The order of the levels of a Coulomb potential with a Gaussian core

In the continuum in three dimensions, H = −½∇² + V(r) in atomic units, with V(r) = −1/r + 0.5e^(−0.25r²). A level's label starts with its number of radial nodes plus ℓ + 1. In what order do the lowest levels come, and how short a proof does each step have?

Bounds are rounded outwards (lower ones down, upper ones up), and each staircase's heights away from the curve that it bounds, sometimes with an extra margin. Gaps between levels come from the printed numbers.

At a fixed energy ε, w = √r times the radial function obeys w″ = Qw in the variable ln r, with Q = (ℓ + ½)² + 2r²(V − ε). By Sturm's theorem its zeros count the sector's levels below ε, and raising Q can only remove zeros. So a staircase above Q can prove that one level is below ε, and a staircase below Q that the next is above. The table lists consecutive levels from a validated integration, with the running number of states, not counting spin. It then gives the gap to the next level, between the middles of their intervals and relative to the lower one's binding energy, a separating ε, and the fewest steps found for the two staircases, with at most 60 each and round radii.

level | E between | states | gap | ε | steps
1s | −0.2500 and −0.2499 | 1 | 58% | −0.15 | 5 + 3
2p | −0.10456 and −0.10455 | 4 | 8.3% | −0.102 | 50 + 49
2s | −0.09583 and −0.09582 | 5 | 43% | −0.067 | 10 + 3
3d | −0.05479 and −0.05478 | 10 | 11% | −0.052 | 19 + 25
3p | −0.04902 and −0.04901 | 13 | 4.2% | – | none found
3s | −0.04697 and −0.04696 | 14 | 33% | −0.034 | 11 + 5
4f | −0.031241 and −0.031240 | 21 | 1.3% | – | none found
4d | −0.030829 and −0.030828 | 26 | 7.9% | −0.0296 | 37 + 51
4p | −0.02841 and −0.02840 | 29 | – | – | –

Three of these pairs of staircases are written out below. On a step of height ±k², let a be k times its length in ln r. Then y = w′/w becomes k(y + k tanh a)/(k + y tanh a) for +k², and k(y − k tan a)/(k + y tan a) for −k². A finite first step starts w at y = k, and the last step adds a zero if it's entered with y < −k. A wall is an infinitely high step, which starts w at zero or ends the count. Each row gives the radius where a step ends, its height (proved in interval arithmetic), a, the new y and the zeros so far. The proof itself uses unrounded a and y.

For 2s < −0.067, Q = 0.25 − 2r + 0.134r² + r²e^(−0.25r²), and a staircase above Q must give at least two zeros:
r | height | a | y | zeros
0.16 | 0.26 | – | 0.5099 | 0
0.38 | −0.04 | 0.1730 | 0.3286 | 0
0.7 | −0.35 | 0.3614 | 0.08672 | 0
1.2 | −0.65 | 0.4346 | −0.2738 | 0
2 | −0.95 | 0.4979 | −0.9484 | 0
5.1 | −1.74 | 1.235 | 4.463 | 1
9.9 | −6.41 | 1.679 | −1.825 | 1
13 | −3.1 | 0.4796 | −5.946 | 1
21 | 17.35 | 1.998 | 5.137 | 2
∞ | wall | – | – | 2

For 3d > −0.067, Q = 6.25 − 2r + 0.134r² + r²e^(−0.25r²), and a staircase below Q must give no zeros:
r | height | a | y | zeros
3.6 | 1.29 | – | 1.136 | 0
14 | −1.22 | 1.500 | −0.9318 | 0
∞ | 4.51 | – | k ≈ 2.124 | 0

For 3d < −0.052, Q = 6.25 − 2r + 0.104r² + r²e^(−0.25r²), and a staircase above Q must give at least one zero:
r | height | a | y | zeros
2.3 | 6.26 | – | 2.502 | 0
3.1 | 3.61 | 0.5671 | 2.075 | 0
3.7 | 1.92 | 0.2452 | 1.771 | 0
4.2 | 0.73 | 0.1083 | 1.522 | 0
4.8 | −0.1 | 0.04223 | 1.254 | 0
5.4 | −0.88 | 0.1105 | 1.001 | 0
6 | −1.49 | 0.1286 | 0.7626 | 0
6.7 | −2 | 0.1561 | 0.4979 | 0
7.4 | −2.48 | 0.1565 | 0.2376 | 0
8.3 | −2.85 | 0.1938 | −0.09118 | 0
11 | −3.16 | 0.5007 | −1.095 | 0
12.5 | −2.49 | 0.2017 | −1.651 | 0
14 | −1.36 | 0.1322 | −2.225 | 0
15.5 | 0.24 | 0.04986 | −2.845 | 0
17 | 2.31 | 0.1404 | −3.563 | 0
19 | 5.8 | 0.2679 | −4.786 | 0
22.5 | 13.91 | 0.6306 | −9.540 | 0
32 | 48.75 | 2.459 | 7.674 | 1
∞ | wall | – | – | 1

For 3p > −0.052, Q = 2.25 − 2r + 0.104r² + r²e^(−0.25r²), and a staircase below Q must give at most one zero:
r | height | a | y | zeros
1.2 | 1 | – | 1.000 | 0
1.65 | 0.61 | 0.2487 | 0.9072 | 0
1.95 | 0.21 | 0.07655 | 0.8185 | 0
2.2 | −0.21 | 0.05528 | 0.7218 | 0
2.45 | −0.69 | 0.08940 | 0.6005 | 0
2.7 | −1.22 | 0.1073 | 0.4549 | 0
2.95 | −1.76 | 0.1175 | 0.2867 | 0
3.2 | −2.3 | 0.1234 | 0.09640 | 0
3.5 | −2.91 | 0.1529 | −0.1650 | 0
3.8 | −3.46 | 0.1530 | −0.4580 | 0
4.1 | −3.96 | 0.1512 | −0.7889 | 0
4.5 | −4.52 | 0.1979 | −1.313 | 0
5.1 | −5.21 | 0.2857 | −2.387 | 0
5.9 | −5.93 | 0.3548 | −5.164 | 0
12 | −7.37 | 1.927 | 0.3478 | 1
13.5 | −6.78 | 0.3067 | −0.4574 | 1
14.5 | −5.8 | 0.1721 | −0.9060 | 1
15.5 | −4.89 | 0.1475 | −1.314 | 1
16.5 | −3.77 | 0.1214 | −1.691 | 1
18 | −2.44 | 0.1359 | −2.236 | 1
19.5 | −0.06 | 0.01961 | −2.729 | 1
21.5 | 2.79 | 0.1631 | −3.341 | 1
24 | 7.32 | 0.2976 | −3.980 | 1
28.5 | 14.15 | 0.6464 | −4.622 | 1
∞ | 29.72 | – | k ≈ 5.452 | 1

For 3s < −0.034, Q = 0.25 − 2r + 0.068r² + r²e^(−0.25r²), and a staircase above Q must give at least three zeros:
r | height | a | y | zeros
0.205 | 0.3 | – | 0.5477 | 0
0.51 | −0.1 | 0.2882 | 0.3000 | 0
1 | −0.5 | 0.4761 | −0.05309 | 0
1.95 | −0.9 | 0.6336 | −0.7821 | 0
5.4 | −1.9 | 1.404 | 3.784 | 1
7.8 | −8.5 | 1.072 | −0.4638 | 1
21.5 | −11.2 | 3.393 | −1.373 | 2
25.5 | −6.5 | 0.4350 | −3.412 | 2
31 | 3.7 | 0.3757 | −7.491 | 2
44 | 44 | 2.323 | 9.125 | 3
∞ | wall | – | – | 3

For 4f > −0.034, Q = 12.25 − 2r + 0.068r² + r²e^(−0.25r²), and a staircase below Q must give no zeros:
r | height | a | y | zeros
6.7 | 1.9 | – | 1.378 | 0
9.6 | −0.69 | 0.2988 | 0.7429 | 0
21.5 | −2.46 | 1.265 | −1.689 | 0
28 | 0.68 | 0.2178 | −2.695 | 0
∞ | 9.56 | – | k ≈ 3.092 | 0